The saturation field of a spin-½ Heisenberg strip with two sites, one triangle and five squares per cell

Each cell n ∈ ℤ has spins aₙ and bₙ of length ½ (ħ = 1), and

H = H₀ − h Sᶻ_total, with H₀ = Σₙ [aₙ·aₙ₊₁ + aₙ·bₙ₊₁ + bₙ·aₙ₊₂ + aₙ·aₙ₊₂ + bₙ·bₙ₊₁].

Bracket h_sat, the least h at which the polarized state is a ground state.

Upper bounds are rounded up.

The polarized state has ⟨H₀⟩ = 1.25 per cell. A magnon (one spin lowered by a step) of momentum k costs an eigenvalue of h + T, where the Hermitian matrix T has

T_aa = −3 + cos k + cos 2k, T_bb = −2 + cos k, T_ab = 0.5 (e^(ik) + e^(−2ik)).

With u = cos k, det(h + T) = h² + 2u²h + 2uh − 6h − 3u² − 4.5u + 7.5. This is h(h − 2) at k = 0 and (h − 3)² at k = π. Over all k, the largest root in h occurs at k ≈ 0.623π. Below it a magnon lowers the energy, so h_sat ≥ h₁ ≈ 4.536516.

For each spin let ν = ½ − Sᶻ and β = S⁺. Then, summing the quadratic form over sites, H = const + β†(h + T)β + V, with

V = Σₙ [ν(aₙ)ν(aₙ₊₁) + ν(aₙ)ν(bₙ₊₁) + ν(bₙ)ν(aₙ₊₂) + ν(aₙ)ν(aₙ₊₂) + ν(bₙ)ν(bₙ₊₁)].

Every part is nonnegative at h₁, so h_sat = h₁ exactly.

For comparison, H is the sum of the translates of

K = (1/2) (a₁·a₂ + a₂·a₃) + a₁·b₂ + b₁·a₃ + a₁·a₃ + b₁·b₂ − h[(1/3) (aᶻ₁ + aᶻ₂ + aᶻ₃) + (1/2) (bᶻ₁ + bᶻ₂)],

whose polarized state lies below all its states with 1, 2, 3 and 4 magnons beyond h ≈ 5.78802, 4.025, 2.797 and 1.342 respectively (no larger number needs more than the highest of these), so h_sat ≤ 5.789. Adding to K the best terms that cancel between translates gives 4.53652.

With coupling g on bₙ·bₙ₊₁, the cluster b₁…b₄ confirms each h₁ as h_sat to 0.00001:

g | h₁ | reached at
−1 | 4.3143 | k ≈ 0.595π
0.25 | 4.4120 | k ≈ 0.606π
0.5 | 4.4445 | k ≈ 0.610π
1.5 | 4.6972 | k ≈ 0.650π
2 | 5.0499 | k ≈ 0.753π
3 | 7 | k = π